Which excitation classes a density-matrix bound needs: H₂PSH, (6e, 6o)

The model geometry is Cs, with these bond lengths in Å: P–S 2.13; P–H1, P–H2 1.42; S–H3 1.35. Angles: H1–P–S 97°, H3–S–P 95°. Dihedral: H1–P–S–H3 −133°. H is the Coulomb Hamiltonian of 6 electrons in the 6 natural orbitals of a ¹A′ CASSCF/cc-pVDZ solution, with 14 inner orbitals (11 a′, 3 a″) kept full. This finite model is defined by its integrals in double precision, and its lower bounds say nothing about the continuum.

Orbitals (Cs labels; main atomic weights):
1 (a′): σ(P–H); P 3p 45%, H1/H2 1s 40%
2 (a′): σ(P–S); S 3p 56%, P 3p 35%
3 (a″): σ(P–H); H1/H2 1s 54%, P 3p 44%
4 (a′): σ*(P–S); P 3p 30%, S 3p 27%, H1/H2 1s 18%
5 (a″): σ*(P–H); P 3p 49%, H1/H2 1s 45%
6 (a′): σ*(P–S, P–H); P 3p 44%, H1/H2 1s 33%

The determinant Φ with occupations |222000⟩ lies at −740.0183 hartree. E is H's lowest singlet eigenvalue, in millihartree (mEh) from there, and −E will be called the correlation energy. If operators are sorted by whether each index is filled or empty in Φ, which classes tighten the lower bound?

Energy bounds are rounded outwards (lower ones down, upper ones up). The gaps and percentages that follow come from the printed numbers.

⟨H⟩ is linear in the one- and two-electron density matrices (the moments), so its minimum under conditions that every state obeys is a lower bound, here certified in interval arithmetic. The minimizing moments are called the optimum. With annihilators a, occupations n = a†a and their total N, ⟨B†B⟩ ≥ 0 for any linear combination B of monomials aa (D), a†a† (Q) or a†a (G). For aaa (T1) or a†aa (T2), the three-electron terms cancel in ⟨B†B + BB†⟩ ≥ 0. The moments are spin-invariant, and obey the sum rules ⟨X(N − 6)⟩ = ⟨XS_z⟩ = 0 for X = 1 or a†a.

Full CI (95 ¹A′ functions) gives a state Ψ with the leading weights |222000⟩ 0.966, |202200⟩ 0.0050, |121011⟩ 0.0046, |220020⟩ 0.0045, |121110⟩ 0.0036, |202101⟩ 0.0036 and occupations 1.981, 1.976, 1.975, 0.025, 0.022, 0.021. Ψ proves E ≤ −43.8148 and is numerically exact, so a lower bound's gap to that is its own slack. DQG gives E ≥ −46.19 in 0.1 s, a gap of 2.3752 mEh, or 5.4% of the correlation energy.

Write o for an annihilator on the filled orbitals 1, 2 and 3, and v for one on the empty 4, 5 and 6. The column Φ has ⟨B†B⟩, or ⟨B†B + BB†⟩, in Φ for a monomial B on distinct spin orbitals. Moments are uncertified. Barring one class of monomials from the B of DQG gives:
class | monomials | Φ | E ≥ without it | factor on the gap
oo (D) | C(6,2) = 15 | 1 | −47.53 | ×1.56
ov (D) | 6×6 = 36 | 0 | −46.39 | ×1.08
vv (D) | C(6,2) = 15 | 0 | −47.54 | ×1.57
o†o† (Q) | C(6,2) = 15 | 0 | −47.31 | ×1.47
o†v† (Q) | 6×6 = 36 | 0 | −46.33 | ×1.06
v†v† (Q) | C(6,2) = 15 | 1 | −47.31 | ×1.47
o†o (G) | 6×6 = 36 | 0 | −48.64 | ×2.03
o†v (G) | 6×6 = 36 | 0 | −97.6 | ×22.6
v†o (G) | 6×6 = 36 | 1 | −97.5 | ×22.6
v†v (G) | 6×6 = 36 | 0 | −48.52 | ×1.98

Without vv, the optimum violates D, for example on orbitals 3 [σ(P–H)] and 5 [σ*(P–H)]. Take B₁ = a₃↓a₃↑ and B₂ = a₅↓a₅↑.
rounded mean of | Ψ | optimum
B₁†B₁ = n₃↑n₃↓ | 0.9827 | 0.9849
B₂†B₂ = n₅↑n₅↓ | 0.0059 | 0.0045
B₁†B₂ = a†₃↑a†₃↓a₅↓a₅↑ | −0.0677 | −0.0843
In the last column the cross term's size exceeds the Cauchy–Schwarz limit √(0.9849×0.0045) = 0.0666. For B = B₁ + 9B₂, ⟨B†B⟩ = 0.9849 + 81×0.0045 − 18×0.0843 = −0.1680, against 0.2420 in Ψ.

Without o†o†, the optimum violates Q, for example on orbitals 1 [σ(P–H)], 2 [σ(P–S)] and 4 [σ*(P–S)]. Take B₁ = a†₄↑a†₄↓, B₂ = a†₂↑a†₂↓ and B₃ = a†₁↑a†₁↓.
rounded mean of | Ψ | optimum
B₁†B₁ = (1−n₄↑)(1−n₄↓) = 1 − n₄↑ − n₄↓ + n₄↑n₄↓ | 0.9822 | 0.9843
B₂†B₂ = (1−n₂↑)(1−n₂↓) = 1 − n₂↑ − n₂↓ + n₂↑n₂↓ | 0.0102 | 0.0107
B₃†B₃ = (1−n₁↑)(1−n₁↓) = 1 − n₁↑ − n₁↓ + n₁↑n₁↓ | 0.0042 | 0.0024
B₁†B₂ = a₄↓a₄↑a†₂↑a†₂↓ = a†₂↑a†₂↓a₄↓a₄↑ | −0.0710 | −0.0704
B₁†B₃ = a₄↓a₄↑a†₁↑a†₁↓ = a†₁↑a†₁↓a₄↓a₄↑ | −0.0328 | −0.0519
B₂†B₃ = a₂↓a₂↑a†₁↑a†₁↓ = a†₁↑a†₁↓a₂↓a₂↑ | 0.0018 | −0.0030
For B = B₁ + 5B₂ + 7B₃, the last column gives ⟨B†B⟩ = 0.9843 + 25×0.0107 + 49×0.0024 − 10×0.0704 − 14×0.0519 − 70×0.0030 = −0.2712, against 0.3998 in Ψ.

Without o†v, the optimum violates G, for example on orbitals 1 [σ(P–H)], 2 [σ(P–S)], 3 [σ(P–H)], 4 [σ*(P–S)], 5 [σ*(P–H)] and 6 [σ*(P–S, P–H)]. Take B₁ = a†₅↓a₃↓, B₂ = a†₆↑a₂↑ and B₃ = a†₁↑a₄↑.
rounded mean of | Ψ | optimum
B₁†B₁ = n₃↓(1−n₅↓) = n₃↓ − n₃↓n₅↓ | 0.984 | 0.975
B₂†B₂ = n₂↑(1−n₆↑) = n₂↑ − n₂↑n₆↑ | 0.982 | 0.975
B₃†B₃ = (1−n₁↑)n₄↑ = n₄↑ − n₁↑n₄↑ | 0.003 | 0.025
B₁†B₂ = a†₃↓a₅↓a†₆↑a₂↑ = −a†₃↓a†₆↑a₅↓a₂↑ | −0.001 | 0.000
B₁†B₃ = a†₃↓a₅↓a†₁↑a₄↑ = a†₁↑a†₃↓a₅↓a₄↑ | 0.031 | 0.124
B₂†B₃ = a†₂↑a₆↑a†₁↑a₄↑ = a†₁↑a†₂↑a₆↑a₄↑ | −0.007 | −0.155
For B = B₁ − B₂ − 6B₃, the last column gives ⟨B†B⟩ = 0.975 + 0.975 + 36×0.025 − 2×0.000 − 12×0.124 − 12×0.155 = −0.498, against 1.620 in Ψ.

Now add one three-index class to DQG. An eigenvalue is the least value of a condition's mean square over B with coefficients of norm 1, here at the DQG optimum (– if above −10⁻⁵).
class | monomials | Φ | eigenvalue | E ≥ | gap closed
ooo (T1) | C(6,3) = 20 | 1 | – | −46.19 | 0%
oov (T1) | C(6,2)×6 = 90 | 0 | −0.0020 | −44.476 | 72%
ovv (T1) | 6×C(6,2) = 90 | 0 | −0.0025 | −44.457 | 73%
vvv (T1) | C(6,3) = 20 | 1 | – | −46.19 | 0%
o†oo (T2) | 6×C(6,2) = 90 | 0 | −0.00054 | −46.17 | 0.8%
o†ov (T2) | 6×6×6 = 216 | 0 | −0.0021 | −44.577 | 68%
o†vv (T2) | 6×C(6,2) = 90 | 1 | – | −46.19 | 0%
v†oo (T2) | 6×C(6,2) = 90 | 1 | – | −46.19 | 0%
v†ov (T2) | 6×6×6 = 216 | 0 | −0.0020 | −44.408 | 75%
v†vv (T2) | 6×C(6,2) = 90 | 0 | −0.00083 | −46.09 | 4.2%

Within v†ov, the DQG optimum violates T2, for example on orbitals 2 [σ(P–S)], 4 [σ*(P–S)] and 6 [σ*(P–S, P–H)]. Take B₁ = a†₄↓a₆↑a₂↑ and B₂ = a†₄↓a₄↑a₂↑ (braces are anticommutators).
rounded mean of | Ψ | DQG
{B₁†, B₁} = n₂↑(1−n₄↓)n₆↑ + (1−n₂↑)n₄↓(1−n₆↑) = n₄↓ − n₂↑n₄↓ + n₂↑n₆↑ − n₄↓n₆↑ | 0.0105 | 0.0101
{B₂†, B₂} = n₂↑n₄↑(1−n₄↓) + (1−n₂↑)(1−n₄↑)n₄↓ | 0.0052 | 0.0036
{B₁†, B₂} = [n₂↑(1−n₄↓) − (1−n₂↑)n₄↓]a†₆↑a₄↑ = (n₂↑ − n₄↓)a†₆↑a₄↑ | −0.0072 | −0.0066
In the last column the cross term's size exceeds the Cauchy–Schwarz limit √(0.0101×0.0036) = 0.0060. For B = B₁ + 2B₂, ⟨B†B + BB†⟩ = 0.0101 + 4×0.0036 − 4×0.0066 = −0.0019, against 0.0025 in Ψ. Alone, this 2×2 block gives E ≥ −46.15, closing 1.7% of the gap.

Two classes in the same B also bring their cross terms. The best six of the 21 pairs within T1 or T2:
pair | their separate shares | E ≥ | gap closed
o†oo with v†ov | 0.8% and 75% | −44.210 | 83%
o†vv with v†ov | 0% and 75% | −44.214 | 83%
o†ov with v†vv | 68% and 4.2% | −44.215 | 83%
oov with vvv | 72% and 0% | −44.238 | 82%
ovv with ooo | 73% and 0% | −44.239 | 82%
o†ov with v†ov | 68% and 75% | −44.254 | 82%

Across o†oo and v†ov, the DQG optimum violates T2, for example on orbitals 1, 3 [σ(P–H)], 4 [σ*(P–S)], 5 [σ*(P–H)] and 6 [σ*(P–S, P–H)]. Take B₁ = a†₄↓a₅↑a₁↑, B₂ = a†₆↓a₆↑a₃↑, B₃ = a†₄↓a₄↑a₃↑ and B₄ = a†₁↓a₃↑a₁↑, with {B₁†, B₂} = 0.
rounded mean of | Ψ | DQG
{B₁†, B₁} = n₁↑(1−n₄↓)n₅↑ + (1−n₁↑)n₄↓(1−n₅↑) = n₄↓ − n₁↑n₄↓ + n₁↑n₅↑ − n₄↓n₅↑ | 0.008881 | 0.010737
{B₂†, B₂} = n₃↑n₆↑(1−n₆↓) + (1−n₃↑)(1−n₆↑)n₆↓ | 0.006544 | 0.004355
{B₃†, B₃} = n₃↑n₄↑(1−n₄↓) + (1−n₃↑)(1−n₄↑)n₄↓ | 0.005236 | 0.003514
{B₄†, B₄} = n₁↑(1−n₁↓)n₃↑ + (1−n₁↑)n₁↓(1−n₃↑) | 0.001173 | 0.000871
{B₁†, B₃} = [(1−n₄↓) + n₄↓]a†₁↑a†₅↑a₄↑a₃↑ = a†₁↑a†₅↑a₄↑a₃↑ | 0.004367 | 0.004854
{B₁†, B₄} = [n₁↑ + (1−n₁↑)]a†₁↓a†₅↑a₄↓a₃↑ = a†₁↓a†₅↑a₄↓a₃↑ | 0.000588 | 0.000247
{B₂†, B₃} = [n₃↑ + (1−n₃↑)]a†₄↓a†₆↑a₆↓a₄↑ = a†₄↓a†₆↑a₆↓a₄↑ | −0.003160 | −0.002400
{B₂†, B₄} = −[n₃↑ + (1−n₃↑)]a†₁↓a†₆↑a₆↓a₁↑ = −a†₁↓a†₆↑a₆↓a₁↑ | −0.000101 | −0.000207
{B₃†, B₄} = −[n₃↑ + (1−n₃↑)]a†₁↓a†₄↑a₄↓a₁↑ = −a†₁↓a†₄↑a₄↓a₁↑ | 0.000395 | −0.000109
For B = B₁ − B₂ − 2B₃ − B₄, the last column gives ⟨B†B + BB†⟩ = 0.010737 + 0.004355 + 4×0.003514 + 0.000871 − 4×0.004854 − 2×0.000247 − 4×0.002400 − 2×0.000207 − 4×0.000109 = −0.000341, against 0.007636 in Ψ. Alone, this 4×4 block gains next to nothing.

Across o†vv and v†ov, the DQG optimum violates T2, for example on orbitals 1 [σ(P–H)], 2 [σ(P–S)], 4 [σ*(P–S)], 5 [σ*(P–H)] and 6 [σ*(P–S, P–H)]. Take B₁ = a†₂↓a₅↑a₄↑, B₂ = a†₅↓a₄↑a₁↑, B₃ = a†₅↓a₆↑a₂↑ and B₄ = a†₅↓a₄↑a₂↑, with {B₁†, B₃} = 0.
rounded mean of | Ψ | DQG
{B₁†, B₁} = (1−n₂↓)n₄↑n₅↑ + n₂↓(1−n₄↑)(1−n₅↑) = n₂↓ − n₂↓n₄↑ − n₂↓n₅↑ + n₄↑n₅↑ | 0.97289 | 0.97436
{B₂†, B₂} = n₁↑n₄↑(1−n₅↓) + (1−n₁↑)(1−n₄↑)n₅↓ | 0.01054 | 0.00797
{B₃†, B₃} = n₂↑(1−n₅↓)n₆↑ + (1−n₂↑)n₅↓(1−n₆↑) | 0.00369 | 0.00480
{B₄†, B₄} = n₂↑n₄↑(1−n₅↓) + (1−n₂↑)(1−n₄↑)n₅↓ | 0.00390 | 0.00325
{B₁†, B₂} = [n₄↑ + (1−n₄↑)]a†₅↑a†₅↓a₂↓a₁↑ = a†₅↑a†₅↓a₂↓a₁↑ | 0.01016 | 0.00409
{B₁†, B₄} = [n₄↑ + (1−n₄↑)]a†₅↑a†₅↓a₂↓a₂↑ = a†₅↑a†₅↓a₂↓a₂↑ | −0.00736 | −0.02237
{B₂†, B₃} = [(1−n₅↓) + n₅↓]a†₁↑a†₄↑a₆↑a₂↑ = a†₁↑a†₄↑a₆↑a₂↑ | 0.00019 | 0.00096
{B₂†, B₄} = [n₄↑(1−n₅↓) − (1−n₄↑)n₅↓]a†₁↑a₂↑ = (n₄↑ − n₅↓)a†₁↑a₂↑ | −0.00380 | −0.00454
{B₃†, B₄} = [n₂↑(1−n₅↓) − (1−n₂↑)n₅↓]a†₆↑a₄↑ = (n₂↑ − n₅↓)a†₆↑a₄↑ | −0.00281 | −0.00242
For B = B₁ + 14B₂ + 11B₃ + 29B₄, the last column gives ⟨B†B + BB†⟩ = 0.97436 + 196×0.00797 + 121×0.00480 + 841×0.00325 + 28×0.00409 − 58×0.02237 + 308×0.00096 − 812×0.00454 − 638×0.00242 = −0.26717, against 1.80286 in Ψ. Alone, this 4×4 block gains next to nothing.

From the best pair, classes are added according to the eigenvalue that they expose at the last optimum.
added | eigenvalue | spin-adapted operators | E ≥ | gap over −E | DQG gap closed | seconds
o†oo, v†ov | −0.0035 | 117 | −44.210 | 0.90% | 83% | 0.3
o†ov | −0.00038 | 198 | −44.120 | 0.70% | 87% | 0.6
o†vv | −0.00023 | 234 | −43.8864 | 0.16% | 97% | 0.7
v†oo | −0.00003 | 270 | −43.8556 | 0.093% | 98% | 0.8
v†vv | −0.00002 | 306 | −43.8270 | 0.028% | 99.5% | 0.9
ooo, oov, ovv, vvv | not calculated | 396 | −43.8270 | 0.028% | 99.5% | 1.0

With 30% of the operators, o†oo and v†ov bring 84% of what all of T1 and T2 bring.